Heat-bath dynamics of the ferromagnetic Ising chain in a field

Each site of an infinite chain has a spin + or −. A configuration's weight has a factor 3 for each pair of equal neighbours and 2 for each + spin. At rate 1 each site is redrawn given all the others. Bound the generator's gap Δ in equilibrium.

All bounds are rounded outwards (lower ones down, upper ones up). The percentage width comes from the printed bounds, as does the percentage after “at least”, which is rounded down.

Minus the generator is H = Σhᵢ, with projectors hᵢ = 1 − (conditional average over site i). In each context, with a dot for that site, the odds of +:− are
18:1 in +·+
2:1 in +·− −·+
2:9 in −·−

Path coupling gives Δ ≥ κ if a one-site difference between two copies always heals faster, by κ, than it spreads. It spreads to a neighbour at the difference of that neighbour's two flip rates. The worst contexts, one for each net rate:
context | healing rate | spreading rates at offsets −1,1 | net
++·++ | 1 | 16/57, 16/57 | 25/57
++·+− | 1 | 16/57, 16/33 | 49/209
−+·+− | 1 | 16/33, 16/33 | 1/33
So Δ ≥ 1/33.

H² is H plus anticommutators, and only nearby ones can be negative. They obey {hᵢ,hⱼ} ≥ −c(hᵢ + hⱼ), with c the largest canonical correlation below 1 between the two sites, given the rest. The leading cases, one for each nonzero value:
context | joint weights | c²
+··+ | [[36,2], [2,1]] | 32²/(38·3·38·3) = 256/3249
+··− | [[36,18], [2,9]] | 288²/(54·11·38·27) = 256/1881
−··− | [[4,2], [2,9]] | 32²/(6·11·6·11) = 256/1089
So c ≤ 16/33: H² ≥ (1 − 2c)H gives Δ ≥ 1/33.

The transfer matrix on +, − is [[6,1], [2,3]]. From x² − 9x + 16 = 0 its top eigenvalue is (9 + √17)/2, with left vector (1, 0.2808) and right (1, 0.5616). Unrounded, these give P(++) = 0.790, P(+−) = 0.074, P(−+) = 0.074, P(−−) = 0.062.

Upper bounds. A test function Σₓe^(ikx)uₓ gives Δ ≤ f/S, its Dirichlet form over its variance, per site. Below, [w] is 1 where the string w occurs and 0 elsewhere. For u = spin at k = 0, f sums probability × rate × |change|² over one direction of each move that contributes: +(−→+)+ 0.0401 × 18/19 × 4; +(−→+)− 0.0338 × 2/3 × 4; −(−→+)+ 0.0338 × 2/3 × 4; −(−→+)− 0.0285 × 2/11 × 4. S is the Fourier sum of the covariances at all distances, and both come from unrounded values. The best few distinct bounds from each length of string, with k the best multiple of π/2 or π/3 for each u:
u | mean | covariance at distance 0, 1, … | k | S | f | Δ ≤
spin | 0.728 | 0.471, 0.175, 0.0650 | 0 | 1.027 | 0.3530 | 0.344
[++] | 0.790 | 0.166, 0.0984, 0.0366 | 0 | 0.479 | 0.197 | 0.412
[−−] | 0.0623 | 0.0584, 0.0246, 0.00914 | 0 | 0.1367 | 0.06577 | 0.482
[+++] | 0.722 | 0.201, 0.139, 0.0823 | 0 | 0.740 | 0.351 | 0.475
[−−−] | 0.0285 | 0.0277, 0.0122, 0.00514 | 0 | 0.0684 | 0.0421 | 0.616
[++++] | 0.660 | 0.224, 0.168, 0.116, 0.0688 | 0 | 1.01 | 0.531 | 0.526
Optimizing u on 2, 3, 4, 7, 9 sites (2, 4, 8, 64, 256 parameters, 0.5 s) gives Δ ≤ 0.3418, 0.3374, 0.3360, 0.33545, 0.33544 at k = 0.

Lower bounds. Let εₘ be the least nonzero level of m consecutive terms with the worst fixed boundary. Terms more than 1 apart commute, so their products are ≥ 0, and ‖h‖ ≤ 1. Squaring the block and adding its translates, as Knabe did, then gives Δ ≥ (mεₘ − 1)/(m − 1). Gosset and Mozgunov's weights j(m + 1 − j) on the terms give (75/77)(ε₈ − 1/15) at m = 8. A semidefinite program also finds a γ for which H² − γH splits into positive m-term pieces and positive distant products, so Δ ≥ γ.
m | largest matrix | εₘ ≥ | that boundary | Knabe | Gosset–Mozgunov | unknowns in the program | γ | seconds
2 | 4 | 17/33 | −…− | 1/33 | 1/33 | 4 | 0.203 | 0.02
3 | 8 | 0.3808 | −…− | 0.0712 | 0.112 | 24 | 0.277 | 0.02
4 | 16 | 0.3371 | −…− | 0.116 | 0.163 | 112 | 0.317 | 0.04
5 | 32 | 0.3232 | −…− | 0.154 | 0.197 | 480 | 0.3299 | 0.1
6 | 64 | 0.3202 | −…− | 0.184 | 0.220 | 1984 | 0.3337 | 2
7 | 128 | 0.3210 | −…− | 0.207 | 0.237 | 8064 | 0.33482 | 80
8 | 256 | 0.3227 | −…− | 0.225 | 0.249 | – | not run | 0.1

So 0.33482 ≤ Δ ≤ 0.33544, a width of 0.18% of the upper bound. The level ε₈ ≤ 0.3228, with 4, 11, 16, 19, 19, 16, 11, 4% of its energy on successive terms, lies at least 3.5% below Δ: the ends put it inside the bulk gap.